Which solvable potential comes closest to a power-law potential?

In the continuum in three dimensions, H = −∇² + V(r) (ħ = 1, mass ½), with V(r) = r^(5/4). With n radial nodes, bound the levels (n = 0, ℓ = 3), (n = 2, ℓ = 1), (n = 0, ℓ = 4) and (n = 0, ℓ = 6) by pointwise comparison with solvable potentials. Errors, in brackets, are relative to the kinetic energy.

Bounds are rounded outwards (lower ones down, upper ones up). Errors and the gap come from the printed numbers.

Let U be V plus the centrifugal term. If U − W ≥ c everywhere, min–max puts each level above c plus W's level, and U − W ≤ c puts it below. Each c is proved in interval arithmetic, for rounded parameters. Only some of the forms tried are listed. On each side the last is the best, leaving aside any that barely improves on a simpler one. Errors are measured from the middle of the node count's interval.

For n = 0, ℓ = 3, U = r^(5/4) + 12/r², and a validated node count gives 6.09021 < E < 6.09022, with a kinetic energy near 2.34.
- The Coulomb form, W = s(s − 1)/r² − b/r, has the level −b²/(2n + 2s)². With s = 4 and b = 11.7: W = 12/r² − 11.7/r and U − W ≥ 7.794, tightest at r ≈ 2.7. Adding −(11.7/8)² ≈ −2.139 gives E ≥ 5.65 (19%).
- The Pöschl–Teller form, W = α²s(s − 1)/sinh²(αr) − α²b(b + 1) sech²(αr), has the level −α²(b − s − 2n)² if b > s + 2n. With α = 0.16, s = 3.85 and b = 22.7: W = 0.280896/sinh²(0.16r) − 13.772544 sech²(0.16r) and U − W ≥ 15.17775, tightest at r ≈ 3.6. Adding −(0.16·18.85)² ≈ −9.09626 gives E ≥ 6.0814 (0.38%).
- From below, the search found no gain from moving s away from 4 in the Coulomb form.
- The oscillator form, W = s(s − 1)/r² + b²r², has the level b(4n + 2s + 1). With s = 4 and b = 0.528: W = 12/r² + 0.278784r² and U − W ≤ 1.441, tightest at r ≈ 2.9. Adding 0.528·9 ≈ 4.752 gives E ≤ 6.20 (4.7%).
- The trigonometric Rosen–Morse form, W = s(s − 1)α²/sin²(αr) − bα cot(αr), has the level −b²/(2n + 2s)² + α²(n + s)² inside a wall at π/α. With α = 0.38, s = 5.04 and b = 11.3: W = 2.94021504/sin²(0.38r) − 4.294 cot(0.38r) and U − W ≤ 3.7038, tightest at r ≈ 2.0 and 3.5. Adding 1.9152² − (11.3/10.08)² ≈ 2.4113 gives E ≤ 6.116 (1.1%).
- From above, the search found no gain from moving s away from 4 in the oscillator form.
The gap is 1.5%. This is how far the two best curves lie from U:
r | 1.5 | 2.1 | 2.8 | 3.6 | 4.4
probability inside r | 2% | 14% | 49% | 85% | 98%
Pöschl–Teller, below | 0.0402 | 0.0024 | 0.0054 | 0.0001 | 0.0327
trigonometric Rosen–Morse, above | 0.1080 | 0.0035 | 0.0137 | 0.0006 | 0.1180

For n = 2, ℓ = 1, U = r^(5/4) + 2/r², and a validated node count gives 7.8314 < E < 7.8315, with a kinetic energy near 3.01.
- Pöschl–Teller, with α = 0.16, s = 1.9 and b = 23.6: W = 0.043776/sinh²(0.16r) − 14.862336 sech²(0.16r) and U − W ≥ 15.7876, tightest at r ≈ 1.1 and 4.5. Adding −(0.16·17.7)² ≈ −8.0202 gives E ≥ 7.767 (2.1%).
- Oscillator, with s = 2 and b = 0.488: W = 2/r² + 0.238144r² and U − W ≤ 1.873, tightest at r ≈ 3.6. Adding 0.488·13 ≈ 6.344 gives E ≤ 8.22 (13%).
- Trigonometric Rosen–Morse, with α = 0.41, s = 3.01 and b = 8.45: W = 1.01702181/sin²(0.41r) − 3.4645 cot(0.41r) and U − W ≤ 4.583, tightest at r ≈ 1.1 and 4.5. Adding 2.0541² − (8.45/10.02)² ≈ 3.508 gives E ≤ 8.10 (8.9%).

For n = 0, ℓ = 4, U = r^(5/4) + 20/r², and a validated node count gives 7.12789 < E < 7.12790, with a kinetic energy near 2.74.
- Coulomb, with s = 5 and b = 16.1: W = 20/r² − 16.1/r and U − W ≥ 9.306, tightest at r ≈ 3.1. Adding −(16.1/10)² ≈ −2.592 gives E ≥ 6.71 (15%).
- Pöschl–Teller, with α = 0.14, s = 4.82 and b = 28.3: W = 0.36088304/sinh²(0.14r) − 16.252124 sech²(0.14r) and U − W ≥ 17.92736, tightest at r ≈ 2.3 and 4.0. Adding −(0.14·23.48)² ≈ −10.80568 gives E ≥ 7.1216 (0.23%).
- Oscillator, with s = 5 and b = 0.504: W = 20/r² + 0.254016r² and U − W ≤ 1.6817, tightest at r ≈ 3.3. Adding 0.504·11 ≈ 5.5440 gives E ≤ 7.226 (3.6%).
- Trigonometric Rosen–Morse, with α = 0.33, s = 6.31 and b = 15.6: W = 3.64881429/sin²(0.33r) − 5.148 cot(0.33r) and U − W ≤ 4.3379, tightest at r ≈ 2.4 and 3.9. Adding 2.0823² − (15.6/12.62)² ≈ 2.8079 gives E ≤ 7.146 (0.66%).

For n = 0, ℓ = 6, U = r^(5/4) + 42/r², and a validated node count gives 9.08103 < E < 9.08104, with a kinetic energy near 3.49.
- Coulomb, with s = 7 and b = 25.6: W = 42/r² − 25.6/r and U − W ≥ 12.042, tightest at r ≈ 3.8. Adding −(25.6/14)² ≈ −3.344 gives E ≥ 8.69 (11%).
- Pöschl–Teller, with α = 0.12, s = 6.78 and b = 36.4: W = 0.56431296/sinh²(0.12r) − 19.603584 sech²(0.12r) and U − W ≥ 21.70975, tightest at r ≈ 4.6. Adding −(0.12·29.62)² ≈ −12.63376 gives E ≥ 9.0759 (0.15%).
- Oscillator, with s = 7 and b = 0.472: W = 42/r² + 0.222784r² and U − W ≤ 2.0927, tightest at r ≈ 4.0. Adding 0.472·15 ≈ 7.0800 gives E ≤ 9.173 (2.6%).
- Trigonometric Rosen–Morse, with α = 0.27, s = 8.78 and b = 24.5: W = 4.97968236/sin²(0.27r) − 6.615 cot(0.27r) and U − W ≤ 5.42, tightest at r ≈ 3.1 and 4.6. Adding 2.3706² − (24.5/17.56)² ≈ 3.6731 gives E ≤ 9.094 (0.37%).

By these comparisons, the step from (n = 0, ℓ = 4) up to (n = 2, ℓ = 1) is between 0.62 and 0.98, which proves their order.